Anticommutation bounds for Ising bonds with mixed axes in a field on a 12-site fragment of the face-centred cubic lattice

With Pauli matrices X, Y, Z on 12 sites, H is the sum of
−3XᵢXⱼ on i–j = 1–5, 2–6, 3–7, 4–8, 7–9, 7–11, 8–10, 8–12
−ZᵢZⱼ on i–j = 1–3, 1–4, 2–3, 2–4, 3–5, 3–6, 4–5, 4–6, 9–11, 10–12
−3YᵢYⱼ on i–j = 1–2, 5–6, 5–7, 5–8, 6–7, 6–8
−2Zᵢ on every site
Bound its lowest eigenvalue E₀.

Bounds, including those on the stars' eigenvalues, are rounded outwards (lower ones down, upper ones up). Percentages come from the printed bounds.

The 36 terms alone give E₀ ≥ −14×3 − 10×1 − 12×2 = −76. If strings P anticommute in pairs, (Σ cP)² = Σ c². Split H into such groups, and add up their minima:
  −3X₁X₅ − 3Y₅Y₆ − 2Z₅ ≥ −√22
  −3X₂X₆ − 3Y₁Y₂ − 2Z₂ ≥ −√22
  −3X₃X₇ − Z₃Z₆ − 3Y₆Y₇ ≥ −√19
  −3X₄X₈ − 2Z₄ ≥ −√13
  −3X₇X₉ − 2Z₉ ≥ −√13
  −3X₇X₁₁ − 3Y₅Y₇ − 2Z₇ ≥ −√22
  −3X₈X₁₀ − 2Z₁₀ ≥ −√13
  −3X₈X₁₂ − 3Y₅Y₈ − 2Z₈ ≥ −√22
  −3Y₆Y₈ − 2Z₆ ≥ −√13
  the 13 terms left, one by one, ≥ −17
So E₀ ≥ −4×√22 − √19 − 4×√13 − 9×1 − 4×2 ≥ −54.543.

Halving some terms between two groups does better:
  −1.5X₁X₅ − 1.5Y₁Y₂ − 2Z₁ ≥ −√8.5
  −1.5X₁X₅ − 1.5Y₅Y₆ − 2Z₅ ≥ −√8.5
  −1.5X₂X₆ − 1.5Y₁Y₂ − 2Z₂ ≥ −√8.5
  −1.5X₂X₆ − 1.5Y₆Y₇ − 2Z₆ ≥ −√8.5
  −1.5X₃X₇ − Z₃Z₆ − 1.5Y₆Y₇ ≥ −√5.5
  −1.5X₃X₇ − 2Z₃ ≥ −2.5
  −1.5X₄X₈ − Z₄Z₅ − 1.5Y₅Y₈ ≥ −√5.5
  −1.5X₄X₈ − 2Z₄ ≥ −2.5
  −1.5X₇X₉ − 1.5Y₅Y₇ − Z₇ ≥ −√5.5
  −1.5X₇X₉ − 2Z₉ ≥ −2.5
  −1.5X₇X₁₁ − 1.5Y₅Y₇ − Z₇ ≥ −√5.5
  −1.5X₇X₁₁ − 2Z₁₁ ≥ −2.5
  −1.5X₈X₁₀ − 1.5Y₆Y₈ − Z₈ ≥ −√5.5
  −1.5X₈X₁₀ − 2Z₁₀ ≥ −2.5
  −1.5X₈X₁₂ − 1.5Y₅Y₈ − Z₈ ≥ −√5.5
  −1.5X₈X₁₂ − 2Z₁₂ ≥ −2.5
  −Z₃Z₅ − 1.5Y₅Y₆ ≥ −√3.25
  −Z₄Z₆ − 1.5Y₆Y₈ ≥ −√3.25
  the 6 terms left, one by one, ≥ −6
So E₀ ≥ −4×√8.5 − 6×√5.5 − 6×2.5 − 6×1 − 2×√3.25 ≥ −50.339.

Or split H into stars, each with the field on a site and half of each of its bonds. Their lowest eigenvalues are at least −3.675 for {1,2}, −4.273 for {3,4}, −5.613 for {5,6}, −5.767 for {7,8} and −2.916 for {9,10,11,12}, so E₀ ≥ −50.32.

From above, take a stabilizer state with Z₁ = Z₂ = Z₃ = Z₄ = Z₉ = Z₁₀ = Z₁₁ = Z₁₂ = Y₅Y₆ = Y₅Y₇ = Y₅Y₈ = +1. Then Z₁Z₃ = Z₁·Z₃ = +1, Z₁Z₄ = Z₁·Z₄ = +1, Z₂Z₃ = Z₂·Z₃ = +1, Z₂Z₄ = Z₂·Z₄ = +1, Z₉Z₁₁ = Z₉·Z₁₁ = +1, Z₁₀Z₁₂ = Z₁₀·Z₁₂ = +1, Y₆Y₇ = Y₅Y₆·Y₅Y₇ = +1 and Y₆Y₈ = Y₅Y₆·Y₅Y₈ = +1. The other 17 terms average 0, as each anticommutes with one of these (X₁X₅ with Z₁, X₂X₆ with Z₂, X₃X₇ with Z₃, X₄X₈ with Z₄, X₇X₉ with Z₉, X₇X₁₁ with Z₁₁, X₈X₁₀ with Z₁₀, X₈X₁₂ with Z₁₂, …). So E₀ ≤ −5×3 − 8×2 − 6×1 = −37.

A Lanczos vector on 4096 states certifies E₀ ≤ −44.40980. Relative to that upper bound, the groups are 13% off, the stars 13% and the stabilizer state 17%. A moment bound minimizes ⟨H⟩ requiring only ⟨O†O⟩ ≥ 0, for O in the span of 1 and:
  the 36 single Paulis (65 moments after symmetry): E₀ ≥ −55.172, 24% off
  the 36 terms, knowing only which anticommute (Lovász): E₀ ≥ −48.404, 9.0% off
  the terms, with their true products (138 moments): E₀ ≥ −46.916, 5.6% off
  + all strings on a site or bond (1067 moments, 3 s): E₀ ≥ −44.537, 0.29% off
  + products of touching terms (1439 moments, 8 s): E₀ ≥ −44.476, 0.15% off

Uncertified means of each type of term:
term | Lovász | last relaxation | a ground state
XX | 0.509 | 0.375 | 0.368
ZZ | 0.727 | 0.715 | 0.719
YY | 0.615 | 0.558 | 0.554
Z | 0.744 | 0.762 | 0.767